Two-dimensional H₂⁺ at a bond length of 15, odd in x and z: a lower bound from the local energy, built term by term

An electron moves in the xz plane around two fixed nuclei on the z axis: A, of charge 1, at z = −7.5, and B, of charge 1, at z = 7.5. Its distances are a from A and b from B. E is the lowest level that is odd in x and z. In atomic units, without the constant Coulomb energy between A and B,
  H = −∇²/2 + V, with V = −1/a − 1/b.
A large variational calculation gives E ≈ −0.288496 (computed), and the continuum for this symmetry starts at 0. The task is to prove a lower bound without a basis set.

The configurations are |a − b| ≤ 15 ≤ a + b. Let c = (a² + b² − 225)/(2ab), the cosine of the angle between the directions to A and B. Also z = (a² − b²)/30. The lowest state is unique and has no nodes beyond those that its symmetry forces, so it is χ times a function of a and b that is symmetric in a and b, where χ = xz. As ∇²χ = 0, ∇²(χf) = χΔf, where Δf = ∇²f + 2∇χ·∇f/χ. Then
  |∇a|² = 1, |∇b|² = 1, ∇a·∇b = c, Δa = 15/(az) + 5/a, Δb = 5/b − 15/(bz).

The local energy of φ = χ exp(−S) is
  W = Hφ/φ = V + ΔS/2 − |∇S|²/2.
For any state ψ of this form, integration by parts gives ⟨ψ|H − W|ψ⟩ = ∫|∇ψ − ψ∇φ/φ|²/2 ≥ 0, so E ≥ inf W (Barta's inequality). Here S must be finite inside the region. It may have cusps, but no kink across a line, which would add a delta function to W. W is concave in the coefficients of S, so optimizing them is a convex problem with one constraint for each configuration, and only a few constraints are active. Adding a multiple of f to S changes W at the rate Δf/2 − ∇S·∇f. It can raise the best bound by at most its coefficient times the sum of these rates, weighted by the active constraints' Lagrange multipliers. Limits are for ε → 0⁺. Where W diverges, the constraint is that its leading coefficient is not negative, and the rates are those of that coefficient. The rates use the printed coefficients. Multipliers and optimized values are only computed. The multipliers add up to 1, apart from those where W diverges, and negligible ones are left out. “Proved” means that W ≥ the bound, with its denominators cleared, was verified rigorously for all configurations by Bernstein subdivision. Proved bounds are rounded down, and the gaps and their percentages come from the bounds and E as printed.

Start with S = α(a + b), for which
  W = 15α/(2az) − 15α/(2bz) + (5α − 2)/(2a) + (5α − 2)/(2b) − α² − α²c.
With α = 0.67, E ≥ −0.9 is proved, which leaves a gap of 0.61 to the computed E.
At the optimum, the active constraints are:
  (1) a = 1/ε + 15, b = 1/ε (far away, on the axis, on the side of B): W → −2α², multiplier 1
  (2) a = 15 + ε, b = ε (at B): εW → 3α/2 − 1, multiplier 1.8

Each new term comes from a scan of simple ones, with constants sized from the variational wave function. Every candidate in turn is added, with all the coefficients roughly optimized, and one is picked by how much of the gap it closes, with a penalty for a long Δf. The other candidates shown are sampled afterwards, favouring those that gain, but leaving out any that beat it or nearly tie. Pairs of the candidates shown are tried too, though some may be skipped. A pair is kept only if it looks clearly better than those tried that include the term picked and have no tiny coefficient. The search also tries dropping a term that it added earlier, or changing any constant in it. These tries are reported only when they are adopted.

Round 1. About 35 candidates are tried for a term βf, including these:
  f = b/(10 + a) + a/(10 + b), Δf = −15/(bz(10 + a)) + 5/(b(10 + a)) − 15b/(az(10 + a)²) − 5b/(a(10 + a)²) − 2c/(10 + a)² + 2b/(10 + a)³ + 15/(az(10 + b)) + 5/(a(10 + b)) + 15a/(bz(10 + b)²) − 5a/(b(10 + b)²) − 2c/(10 + b)² + 2a/(10 + b)³.
  f = (a − b)², Δf = 30a/(bz) − 30b/(az) + 24 − 10a/b − 10b/a − 4c.
  f = ln(a² + b²), Δf = 4(225 + 4a² + 4b²)/(a² + b²)².
  f = (a − b)⁴, Δf = 4(1125 − 8a² + 16ab − 8b²)(a − b)²/(ab).
  f = ab/(100 + ab), Δf = −100(225 − 2a² − 2b²)(300 + ab)/(ab(100 + ab)³).
With all the coefficients optimized again:
  f | rates at (1), (2) | weighted sum | best β | bound
  b/(10 + a) + a/(10 + b) | 0, −0.17 | −0.31 | −2.7 | −0.35
  (a − b)² | 0, −45 | −81 | −0.0095 | −0.32
  ln(a² + b²) | 0, 0 | 0 | no gain (meaning under about 1% of what is left to gain)
  (a − b)⁴ | 0, −20000 | −36000 | −0.000024 | −0.36
  ab/(100 + ab) | 0, 0.23 | 0.41 | 5.9 | −0.36
Keep (a − b)², so that S = α(a + b) + β(a − b)².
With β = −0.01 and α = 0.4, E ≥ −0.323 is proved, which leaves a gap of 0.035.
At the optimum, the active constraints are:
  (1) a = 1/ε + 15, b = 1/ε (far away, on the axis, on the side of B): W → −2α², multiplier 0.51
  (2) a = 14.05, b = 0.95 (between A and B, on the side of B): multiplier 0.49
Constraint (2) lies on a = 7.5 + 0.5ℓ, b = 7.5 − 0.5ℓ for some ℓ, where
  W = 4β − 8β²ℓ² + 30α/(ℓ(15 + ℓ)) + (5α + 60β − 2)/(15 + ℓ) + 10βℓ/(15 + ℓ) − 30α/(ℓ(15 − ℓ)) + (5α + 60β − 2)/(15 − ℓ) − 10βℓ/(15 − ℓ).

Round 2. About 35 candidates are tried for a term γf, including these:
  f = a²/(30 + a) + b²/(30 + b), Δf = 30/(z(30 + a)) + 12/(30 + a) − 15a/(z(30 + a)²) − 9a/(30 + a)² + 2a²/(30 + a)³ − 30/(z(30 + b)) + 12/(30 + b) + 15b/(z(30 + b)²) − 9b/(30 + b)² + 2b²/(30 + b)³.
  f = ln(a + b), Δf = 15/(az(a + b)) − 15/(bz(a + b)) + 5/(a(a + b)) + 5/(b(a + b)) − 2(1 + c)/(a + b)².
  f = ab/(50 + a + b).
  f = b/(3 + a) + a/(3 + b), Δf = −15/(bz(3 + a)) + 5/(b(3 + a)) − 15b/(az(3 + a)²) − 5b/(a(3 + a)²) − 2c/(3 + a)² + 2b/(3 + a)³ + 15/(az(3 + b)) + 5/(a(3 + b)) + 15a/(bz(3 + b)²) − 5a/(b(3 + b)²) − 2c/(3 + b)² + 2a/(3 + b)³.
  f = ln(100 + a² + b²), Δf = 4(825 + 4a² + 4b²)/(100 + a² + b²)².
With all the coefficients optimized again:
  f | rates at (1), (2) | weighted sum | best γ | bound
  a²/(30 + a) + b²/(30 + b) | −1.6, 0.52 | −0.56 | −0.13 | −0.299
  ln(a + b) | 0, 0.11 | 0.054 | 0.66 | −0.298
  ab/(50 + a + b) | −0.4, 0.19 | −0.11 | −0.63 | −0.299
  b/(3 + a) + a/(3 + b) | 0, −0.27 | −0.13 | −0.11 | −0.309
  ln(100 + a² + b²) | 0, 0.082 | 0.040 | 0.77 | −0.312
Keep ln(a + b), so that S = α(a + b) + β(a − b)² + γ ln(a + b).
With γ = 0.7, β = −0.0092 and α = 0.367, E ≥ −0.2983 is proved, which leaves a gap of 0.0098.
At the optimum, the active constraints are:
  (1) a = 15.78, b = 2.75 (on the side of B): multiplier 0.84
  (2) a = 14.02, b = 0.98 (between A and B, on the side of B): multiplier 0.16

Round 3. About 25 candidates are tried for a term δf, including these:
  f = ab/(100 + ab).
  f = ln(50 + ab), Δf = −2(225 − 2a² − 2b²)(75 + ab)/(ab(50 + ab)²).
  f = ln(200 + (a − b)²), Δf = 30(a − b)/(az(200 + (a − b)²)) + 30(a − b)/(bz(200 + (a − b)²)) + 10(a − b)/(a(200 + (a − b)²)) − 10(a − b)/(b(200 + (a − b)²)) + 4(1 − c)/(200 + (a − b)²) + 8(a − b)²(c − 1)/(200 + (a − b)²)².
  f = 1/(a² + b²), Δf = −8(225 + a² + b²)/(a² + b²)³.
  f = a²/(10 + a) + b²/(10 + b), Δf = 30/(z(10 + a)) + 12/(10 + a) − 15a/(z(10 + a)²) − 9a/(10 + a)² + 2a²/(10 + a)³ − 30/(z(10 + b)) + 12/(10 + b) + 15b/(z(10 + b)²) − 9b/(10 + b)² + 2b²/(10 + b)³.
With all the coefficients optimized again:
  f | rates at (1), (2) | weighted sum | best δ | bound
  ab/(100 + ab) | −0.021, 0.084 | −0.0042 | −0.40 | −0.2972
  ln(50 + ab) | −0.041, 0.17 | −0.0072 | −0.21 | −0.2974
  ln(200 + (a − b)²) | −0.0031, −0.010 | −0.0042 | −2.2 | −0.2887
  1/(a² + b²) | 0.000136, −0.000540 | 0.000028 | 69 | −0.2971
  a²/(10 + a) + b²/(10 + b) | −0.152, 0.848 | 0.008 | 0.051 | −0.2978
Keep ln(200 + (a − b)²), so that S = α(a + b) + β(a − b)² + γ ln(a + b) + δ ln(200 + (a − b)²).
With δ = −2.23, γ = 0.65, β = −0.003442 and α = 0.3627, E ≥ −0.28875 is proved, which leaves a gap of 0.00025.

So far, S = 0.3627(a + b) − 0.003442(a − b)² + 0.65 ln(a + b) − 2.23 ln(200 + (a − b)²)
gives E ≥ −0.28875. The gap is 0.042% of the first one, and 0.088% of the binding energy. Optimized, all the terms give −0.28874, and leaving out one that was added earlier would give:
  without (a − b)²: −0.3076
  without ln(a + b): −0.309

The search went further. Those steps are left out, as each gained little or was not proved, but they did lead to a better bound. The best one proved is E ≥ −0.28871, which leaves a gap of 0.00021, and comes from
  S = 0.36265(a + b) − 0.003223(a − b)² + 0.65 ln(a + b) − 2.3 ln(200 + (a − b)²) − 0.0000000004(a − b)⁶.